Contact forces on a line: energy bounds for ABCD with masses 1 : 1 : 2 : 2

Particles on a continuous line, at zero total momentum, have H = Σpᵢ²/2mᵢ − Σgᵢⱼ δ(xᵢ − xⱼ), with ħ = 1, masses m_A = 1, m_B = 1, m_C = 2 and m_D = 2, and couplings g_AB = 4, g_AC = 2, g_AD = −1, g_BC = 3, g_BD = 1 and g_CD = 1. Bound the bottom E of the spectrum of ABCD, and test its stability.

Bounds given as decimals are rounded outwards (lower ones down, upper ones up), and decimal values of ε down. Percentages come from the printed numbers.

Pairs. If the kinetic energy is shared out as Σaᵢⱼpᵢⱼ², with pᵢⱼ conjugate to xᵢ − xⱼ, each attractive pair contributes at least −g²/4a. With μ the reduced mass, the naive a = 1/(6μ) drops the pairs' overall motion, and Hall and Post's a = (mᵢ + mⱼ)/(2μΣm) does not. Their optimized version also mixes spectators' momenta into each pᵢⱼ (particles are numbered alphabetically). Percentages are gaps to the best upper bound, relative to its size.
The attractive pairs AB, AC, BC, BD and CD get a = (1/3, 1/4, 1/4, 1/4, 1/6) and E ≥ −12 − 4 − 9 − 1 − 3/2 = −55/2 (136%), or a = (1/3, 3/8, 3/8, 3/8, 1/3) and E ≥ −12 − 8/3 − 6 − 2/3 − 3/4 = −265/12 (89%). With p₁₂ = (p₁ − p₂)/2 − (13/186)p₃ − (5/62)p₄, p₁₃ = (p₁ − p₃)/2 − (13/186)p₂ − (11/62)p₄, p₂₃ = (p₂ − p₃)/2 − (9/80)p₄, p₂₄ = (p₂ − p₄)/2 + (103/362)p₁ + (83/362)p₃ and p₃₄ = (p₃ − p₄)/2 + (103/326)p₁ + (101/326)p₂, the shares can be a = (0.7378, 0.3721, 0.5166, 0.2618, 0.2442), rounded down, and E ≥ −14.45 (24%).

Orderings. Cut space into the orderings of the particles, and split each contact's g into shares y and y′ for the two orderings that meet there. In one ordering, give the particles numbers u that step up by y from left to right. Completing the squares |∂ᵢΨ + 2mᵢuᵢΨ|², with Σmu shifted to 0, absorbs those shares and leaves the energy ε = −2[Σmu² − (Σmu)²/Σm], so E ≥ min ε. One choice is y = g/2. Another is Barta's, 2mᵢuᵢ = −∂ᵢ ln ψ for ψ = exp(−Σκᵢⱼ|xᵢ − xⱼ|) with κ = μg, and then ε is ψ's local energy. Mirror images are counted together.
Here κ = 2 (AB), 4/3 (AC), −2/3 (AD), 2 (BC), 2/3 (BD) and 1 (CD).
ordering | ε for y = g/2 | 2mu from ψ | its ε
ABCD | −74/3 | −8/3, −2/3, 7/3, 1 | −97/18
ABDC | −38/3 | −8/3, −2/3, −1, 13/3 | −157/18
ACBD | −63/4 | −8/3, −5/3, 10/3, 1 | −181/18
ACDB | −14/3 | −8/3, −5/3, −1/3, 14/3 | −91/6
ADBC | −26/3 | −8/3, −7/3, 2/3, 13/3 | −59/6
ADCB | −65/12 | −8/3, −7/3, 1/3, 14/3 | −95/6
BACD | −18 | −14/3, 4/3, 7/3, 1 | −241/18
BADC | −6 | −14/3, 4/3, −1, 13/3 | −301/18
BCAD | −89/12 | −14/3, −1/3, 4, 1 | −115/6
BDAC | −2 | −14/3, 1/3, 0, 13/3 | −281/18
CABD | −86/3 | −13/3, 0, 10/3, 1 | −21/2
CBAD | −74/3 | −13/3, −2/3, 4, 1 | −79/6
Halving is limited by CABD, where u = (0, 1, 3, 7/2) and E ≥ −2[69/2 − 11²/6] = −86/3 (146%). Barta's choice is limited by BCAD, and gives E ≥ −115/6 (64%).

Best shares. Maximizing min ε, with y + y′ ≥ g at each contact, is a convex problem, whose solution is rounded here. The last column compares its multipliers with the orderings' probabilities in the best one-term trial state, each rounded so that they add up to 1.
ordering | y | ε | probability
ABCD | 1.69, 1.11, −0.26 | −11.88 | 0.126 / 0.164
ABDC | 1.6, 0.09, 1.26 | −11.90 | 0.053 / 0.052
ACBD | 1.33, 1.89, −1.05 | −11.84 | 0.124 / 0.139
ACDB | 1.02, 0.25, 2.05 | −11.86 | 0.058 / 0.045
ADBC | 0.59, 0.91, 1.07 | −11.93 | 0.040 / 0.043
ADCB | 0.32, 0.75, 1.93 | −11.86 | 0.049 / 0.045
BACD | 2.31, 0.51, −0.22 | −11.89 | 0.118 / 0.126
BADC | 2.4, −0.72, 1.22 | −11.91 | 0.050 / 0.040
BCAD | 1.92, 1.49, −1.32 | −11.93 | 0.131 / 0.105
BDAC | 2.25, −0.28, 0.98 | −11.82 | 0.043 / 0.034
CABD | 0.67, 2.14, −1.25 | −11.91 | 0.097 / 0.105
CBAD | 1.08, 1.86, −1.59 | −11.86 | 0.111 / 0.102
So E ≥ −11.93, and with six decimals in y, E ≥ −11.88 (1.9%, 0.1 s).

Upper bounds. The state exp(−Σ c × gap between neighbours) is continuous if each rate c depends only on the two groups that the gap separates, and an ordering then has weight Π1/c, as does its mirror image.
Barta's ψ has c = 8/3 (A|BCD), 14/3 (B|ACD), 13/3 (C|ABD), 1 (D|ABC), 10/3 (AB|CD), 13/3 (AC|BD) and 5 (AD|BC), and the weighted mean of its ε gives E ≤ −11.15. Rates (3.3, 4.3, 4.4, 1.4, 3.9, 4.6, 4.7) give −11.55, and a sum of six such terms gives −11.66 (4.1 s).

Result. The same method bounds the fragments, whose energies are the break-up thresholds. For the whole cluster, −11.88 ≤ E ≤ −11.66. The thresholds obey E(ABC) ≥ −10.97, E(BCD) ≥ −4.61, E(CD) + E(AB) ≥ −4.50 and E(ABD) ≥ −4.11, and the rest are no lower than the last, so ABCD is stable by at least 0.69.